Anisotropic intensity-dependent Rabi model with a Stark term: which of two sectors lies lower

A doublet (σz = ±1, σ₊ = σ₋† = |↑⟩⟨↓|) couples to an untruncated oscillator a. In units of a's quantum,
H = a†a + 0.1σz + 0.1σz a†a + 0.1(a√(a†a)σ₊ + √(a†a)a†σ₋) + 0.6(√(a†a)a†σ₊ + a√(a†a)σ₋).
E₁ is the lowest energy among the states that H connects to |0,↓⟩ (no quanta), and E₂ the same for |0,↑⟩. Enclose E₂ − E₁.

Bounds are rounded outwards (lower ones down, upper ones up), and pivots are rounded down. Gaps come from the printed numbers.

First sector. a√(a†a)σ₊ annihilates |0,↓⟩, and √(a†a)a†σ₊ and √(a†a)a†σ₋ alternately generate |0,↓⟩, |1,↑⟩, |2,↓⟩, |3,↑⟩, |4,↓⟩, …. In this chain d(n) = ⟨n|H|n⟩ and β(n) = ⟨n−1|H|n⟩², counting sites from 0.
|2j,↓⟩: d(2j) = 2j − 0.1 − 0.1(2j) = 1.8j − 0.1, β(2j) = 0.01(2j)².
|2j+1,↑⟩: d(2j+1) = (2j+1) + 0.1 + 0.1(2j+1) = 2.2j + 1.2, β(2j+1) = 0.36(2j+1)².
Thus d = −0.1, 1.2, 1.7, 3.4, 3.5, 5.6, 5.3, 7.8, … and β = 0, 0.36, 0.04, 3.24, 0.16, 9, 0.36, 17.64, ….

Second sector. a√(a†a)σ₋ annihilates |0,↑⟩, and √(a†a)a†σ₋ and √(a†a)a†σ₊ alternately generate |0,↑⟩, |1,↓⟩, |2,↑⟩, |3,↓⟩, |4,↑⟩, ….
|2j,↑⟩: d(2j) = 2j + 0.1 + 0.1(2j) = 2.2j + 0.1, β(2j) = 0.36(2j)².
|2j+1,↓⟩: d(2j+1) = (2j+1) − 0.1 − 0.1(2j+1) = 1.8j + 0.8, β(2j+1) = 0.01(2j+1)².
Thus d = 0.1, 0.8, 2.3, 2.6, 4.5, 4.4, 6.7, 6.2, … and β = 0, 0.01, 1.44, 0.09, 5.76, 0.25, 12.96, 0.49, ….

In the first sector, ψ = (50, −20, 3, −2) has Σψ² = 2913 and Σdψ² = −250 + 480 + 15.3 + 13.6 = 258.9, and the links subtract 2(1000√0.36 + 60√0.04 + 6√3.24) ≥ 1245.6, so ⟨H⟩ ≤ (258.9 − 1245.6)/2913 ≤ −0.338. For any weight q > 0, a link can lower the energy by at most qψ(n)² + (β/q)ψ(n−1)², by a completed square. So H ≥ diag R, with R(n) = d(n) − q(n) − β(n+1)/q(n+1) and q(0) = 0. In the second sector, q(2j) = 2j and q(2j+1) = 0.32(2j+1) give
R(2j) = 2.2j + 0.1 − 2j − 0.03125(2j+1) = 0.1375j + 0.06875,
R(2j+1) = 1.8j + 0.8 − 0.32(2j+1) − 0.36(2j+2) = 0.44j − 0.24.
Beyond site 3, R(n) ≥ R(4) = 0.34375 ≥ x = 0.019, so there the pivots of H − x, eliminated inwards by p(n) = d(n) − x − β(n+1)/p(n+1), are at least q(n). From q(4) = 4, rounding down:
p(3): 2.581 − 5.76/4 → 1.141
p(2): 2.281 − 0.09/1.141 → 2.202
p(1): 0.781 − 1.44/2.202 → 0.127
p(0): 0.081 − 0.01/0.127 → 0.002
All are positive, so E₂ ≥ 0.019 > −0.338 ≥ E₁.

Conversely, for E₂, ψ = (20, −15, 8, −1) has Σψ² = 690 and Σdψ² = 40 + 180 + 147.2 + 2.6 = 369.8, and the links subtract 2(300√0.01 + 120√1.44 + 8√0.09) ≥ 352.8, so ⟨H⟩ ≤ (369.8 − 352.8)/690 ≤ 0.025. For E₁, q(2j) = 0.4(2j) and q(2j+1) = 2j+1 give
R(2j) = 1.8j − 0.1 − 0.4(2j) − 0.36(2j+1) = 0.28j − 0.46,
R(2j+1) = 2.2j + 1.2 − (2j+1) − 0.025(2j+2) = 0.15j + 0.15.
Beyond site 3, R(n) ≥ R(4) = 0.1 ≥ x = −0.341, and from q(4) = 1.6:
p(3): 3.741 − 0.16/1.6 → 3.641
p(2): 2.041 − 3.24/3.641 → 1.151
p(1): 1.541 − 0.04/1.151 → 1.506
p(0): 0.241 − 0.36/1.506 → 0.001
Hence 0.357 ≤ E₂ − E₁ ≤ 0.025 + 0.341 = 0.366.

With more digits, and the two gaps' sum relative to the splitting of about 0.360:
last site kept | E₁ | E₂ | both gaps/splitting | decided | time
1 | [−0.3414, −0.3345] | [−0.011, 0.086] | 0.29 | yes | 8 ms
2 | [−0.3403, −0.3372] | [0.0187, 0.0278] | 0.034 | yes | 7 ms
3 | [−0.339287, −0.339189] | [0.0202, 0.0247] | 0.013 | yes | 7 ms
4 | [−0.339265, −0.339228] | [0.02096, 0.02123] | 8.5e-4 | yes | 10 ms
6 | [−0.33925620, −0.33925579] | [0.0210516, 0.0210566] | 1.5e-5 | yes | 9 ms
So 0.3603073 ≤ E₂ − E₁ ≤ 0.3603128 from the last row, against 0.2 without the coupling. The last row's upper states have ⟨a†a⟩ ≈ 0.148 and ⟨σz⟩ ≈ −0.725, against ⟨a†a⟩ ≈ 0.569 and ⟨σz⟩ ≈ 0.304 (uncertified).

With the couplings scaled by λ:
λ | E₂ − E₁
0.25 | [0.216, 0.217]
0.5 | [0.261, 0.262]
0.75 | [0.325, 0.326]
1 | [0.360, 0.361]
1.25 | [0.243, 0.244]